Densest packings on the edge-decorated honeycomb lattice that avoid given separations

The infinite edge-decorated honeycomb lattice has sites (2,0), (0,2) of type A and (3,0), (1,1), (0,3) of type B, repeated with periods (2,2) and (−2,4), with metric R² = x² + xy + y². Each site has an occupation n = 0 or 1. Pairs fall into symmetry classes, and no two particles may form a pair of an excluded class.

class | R² | example | pairs per site
1 | 1 | (2,0) to (1,1), A–B | 6/5
2 | 3 | (3,0) to (1,1), B–B | 6/5
3 | 4 | (2,0) to (0,2), A–A | 3/5
4 | 7 | (0,2) to (3,0), A–B | 12/5

Bound the greatest density θ of this hard-core gas, over all configurations, when the excluded classes are {1}, {1, 2}, {1, 2, 3} or {1, 2, 3, 4}.

An inequality that holds in every state of a small cluster can be averaged over all the cluster's symmetry images. That makes it a linear constraint on θ = ⟨n⟩ in any configuration, periodic or not. Below, a, b, c, … are the values on a cluster's sites, in order, and brackets give the classes of their pairs. In terms of the densities on each type of site, θ = (2θ_A + 3θ_B)/5.

Excluding {1}.
On the pair a (2,0), b (1,1) [types AB; excluded], ⟨(1−a)(1−b)⟩ = 1 − θ_A − θ_B ≥ 0. Hence θ ≤ 3/5.
With vacancies on type A and particles on type B, θ = 3/5 is attained.

Excluding {1, 2}.
On (3,0), (1,1) [types BB; excluded], ⟨(1−a)(1−b)⟩ = 1 − 2θ_B ≥ 0. With the constraints so far, θ ≤ 1/2.
On the triangle a (2,0), b (3,0), c (1,1) [types ABB; all pairs excluded], only one particle fits, so 1 − θ_A − 2θ_B ≥ 0. With the constraints so far, θ ≤ 2/5.
With particles on type A and vacancies on type B, θ = 2/5 is attained.

Excluding {1, 2, 3}.
On a (4,−4), b (6,−4), c (3,−3), d (0,−2), e (1,−2), f (2,−2), g (6,−2), k (2,−1), l (5,−1), m (−2,0), o (2,0), p (3,0), r (4,0), s (1,1), t (4,1), u (−2,2), v (−1,2), w (0,2), β (4,2), γ (0,3), ζ (0,4), η (2,4) [types AABABAABBAABABBABAABAA], add these lines, whose means follow the arrows:
  −(a + d + g + o + u + β + ζ) − 3(f + r + w) → −16θ_A
  −(c + e + l + t + v + γ) − 3(k + p + s) → −15θ_B
  ak + dk + gp + pβ + su + sζ − (bc + bl + em + mv + tη + γη) → 0, in a further class 4, with R² = 7
Over 6,057 allowed states the least sum is −9, so 9 − 16θ_A − 15θ_B ≥ 0. With the constraints so far, θ ≤ 27/85.
On the centred triangle a (2,−1), b (2,0), c (3,0), d (1,1) [types BABB; all pairs excluded], only one particle fits, so 1 − θ_A − 3θ_B ≥ 0. With the constraints so far, θ ≤ 3/11.
With particles only where 7x + 2y ≡ 2, 3, 4 mod 18 (15-site cell), θ = 4/15, which is 1/165 short.

Excluding {1, 2, 3, 4}.
On a (2,−1), b (2,0), c (3,0), d (1,1), e (0,2) [types BABBA; all pairs excluded], only one particle fits, so 1 − 2θ_A − 3θ_B ≥ 0. With the constraints so far, θ ≤ 1/5.
With particles only where 2x + y ≡ 0 mod 6 (5-site cell), θ = 1/5 is attained.

excluded classes | sites in the largest cluster that the bound uses | upper bound | packing's density | gap relative to that density
{1} | 2 | 3/5 | 3/5 | 0
{1, 2} | 3 | 2/5 | 2/5 | 0
{1, 2, 3} | 22 | 3/11 | 4/15 | 2.3%
{1, 2, 3, 4} | 5 | 1/5 | 1/5 | 0